The Hartree–Fock weight in o-benzyne, from energy moments

o-Benzyne, C₆H₄, has the SMILES C1#CC=CC=C1, whose order numbers its heavy atoms. It is held planar, with these (y, z) in Å and their images under y → −y: C1 (−0.63, 1.55), C3 (1.46, 0.45), C4 (0.70, −0.75), H on C3 (2.55, 0.45), H on C4 (1.23, −1.70). Ĥ is the Coulomb Hamiltonian of 8 electrons (32 more are frozen) in 9 orbitals: 1b₁² 10a₁² 2b₁² 1a₂² of Hartree–Fock (RHF) in cc-pVDZ, and the span of their 5 most occupied MP2 natural virtuals. Its rounded integrals define a finite-basis problem, not the continuum one. Energies are in mEh, with totals counted from E(RHF) = −229.404 Eh. The Fock levels are 1b₁ −524, 10a₁ −370, 2b₁ −352, 1a₂ −350, 3b₁ 154, 8b₂ 158, 2a₂ 201, 3a₂ 470 and 11a₁ 689. Percentages are uncertified weights of vectors in excitations i → a of the RHF determinant (only the largest are listed).

ψ is the lowest of 1374 ¹A₁ states (in C₂v), with energy E₀. Bound w = |⟨Φ|ψ⟩|², for the RHF determinant Φ, from its Lanczos coefficients a_k (diagonal) and b_k, which encode its energy moments, and a sharp floor under the second level. Bounds are rounded outwards. Widths are taken from the printed bounds; other table entries, intermediate steps and diagnostics use unrounded values.

As exceptions, (V/D)², the share of the variance and the share of the slack come from the printed numbers.

The second ¹A₁ level (47% 2b₁ → 3b₁), rounded down, is β = 96. A verified Cholesky factorization of Ĥ − β plus a rank-one term proves that only ψ lies below it (this step needs the whole matrix, and is not timed below). So w is Φ's whole weight below 96. These are the heaviest excitations in ψ, each with the norm V and mean energy D of its part of ĤΦ, and the first-order weight (V/D)² (all uncertified):
excitation | coupling V | energy D | (V/D)² | weight in ψ
10a₁² → 8b₂² | 131 | 493 | 0.071 | 0.036
1a₂² → 3b₁² | 82 | 544 | 0.023 | 0.021
2b₁ 1a₂ → 3b₁ 2a₂ | 106 | 718 | 0.022 | 0.021
2b₁² → 2a₂² | 76 | 615 | 0.015 | 0.011
1b₁ 1a₂ → 3b₁ 3a₂ | 73 | 1102 | 0.0044 | 0.0085

Their V² make up 43% of the variance, b₁² = 329.72². With a₁ = 0, Cantelli's inequality gives w ≥ 96²/(96² + 329.72²) ≈ 0.078. Next, a₂ = 1005.25, so the Ritz values are 502.625 ∓ √(502.625² + 329.72²) = −98.50 and 1103.75. As E₀ is below the first, averaging (Ĥ − 1103.75)² in Φ gives w ≤ (329.72² + 1103.75²)/1202.25² ≈ 0.919 (Gauss). For the other side, the pivots of the Lanczos matrix minus β start from d₁ = −96, with d₂ = 1005.25 − 96 + 329.72²/96 = 2041.7. Closing the chain with a* = β + b₂²/d₂ = 96 + 541.07²/2041.7 = 239.4 makes β an eigenvalue, with the levels −200.9, 96 and 1349.5 (Gauss–Radau) and the lowest eigenvector (1, −0.6093, 0.7487). No spectrum with these moments has less weight below β (Chebyshev–Markov–Stieltjes), so w ≥ 1/(1 + 0.6093² + 0.7487²) ≈ 0.517.

Repeating this for 10 steps (28 ms to find a_k and b_k), the lowest levels also enclose E₀ (Lehmann, Ritz). The last column uses the uncertified w = 0.8522:
k | a_k | b_k | d_k | a* | E₀ ≥ | E₀ ≤ | w ≥ | w ≤ | width/(1 − w)
1 | 0 | 330 | −96 | −1036 | −1132.5 | 0 | 0.078 | 1 | 6.2
2 | 1005 | 541 | 2042 | 239 | −200.9 | −98.4 | 0.517 | 0.919 | 2.7
3 | 1533 | 770 | 1293 | 555 | −138.6 | −115.3 | 0.740 | 0.881 | 0.95
4 | 1811 | 960 | 1256 | 830 | −127.3 | −119.8 | 0.807 | 0.865 | 0.39
5 | 2219 | 992 | 1389 | 805 | −123.8 | −121.3 | 0.834 | 0.857 | 0.16
6 | 2392 | 1053 | 1587 | 795 | −122.55 | −121.81 | 0.8460 | 0.8538 | 0.053
7 | 2599 | 1204 | 1804 | 899 | −122.17 | −121.93 | 0.8501 | 0.8529 | 0.019
8 | 2754 | 1344 | 1855 | 1070 | −122.051 | −121.970 | 0.8515 | 0.8526 | 0.0074
9 | 2776 | 1336 | 1706 | 1142 | −122.015 | −121.984 | 0.85197 | 0.85240 | 0.0029
10 | 2597 | 1194 | 1455 | 1076 | −122.003 | −121.991 | 0.85214 | 0.85233 | 0.0013

At k = 3, 80% of the slack is in the lower bound, whose spectrum puts 0.18 at 96. The true second level has 0.00022, and the heaviest excited levels have 0.020 at 330 (36% 10a₁² → 8b₂²), 0.025 at 374 (42% 2b₁ 1a₂ → 3b₁ 2a₂) and 0.010 at 739 (11% 10a₁ 2b₁ → 8b₂ 2a₂), uncertified. Lowering β to −13 or −78 would leave w ≥ 0.510 or 0.121. Knowing E₀ = −122.00 would give Eckart's w ≥ 96/218.00 ≈ 0.440, and Gordon's w ≤ 1/(1 + (122.00/329.72)²) ≈ 0.880, and then [0.788, 0.860] at k = 2, [0.835, 0.855] at k = 3 and [0.8467, 0.8529] at k = 4.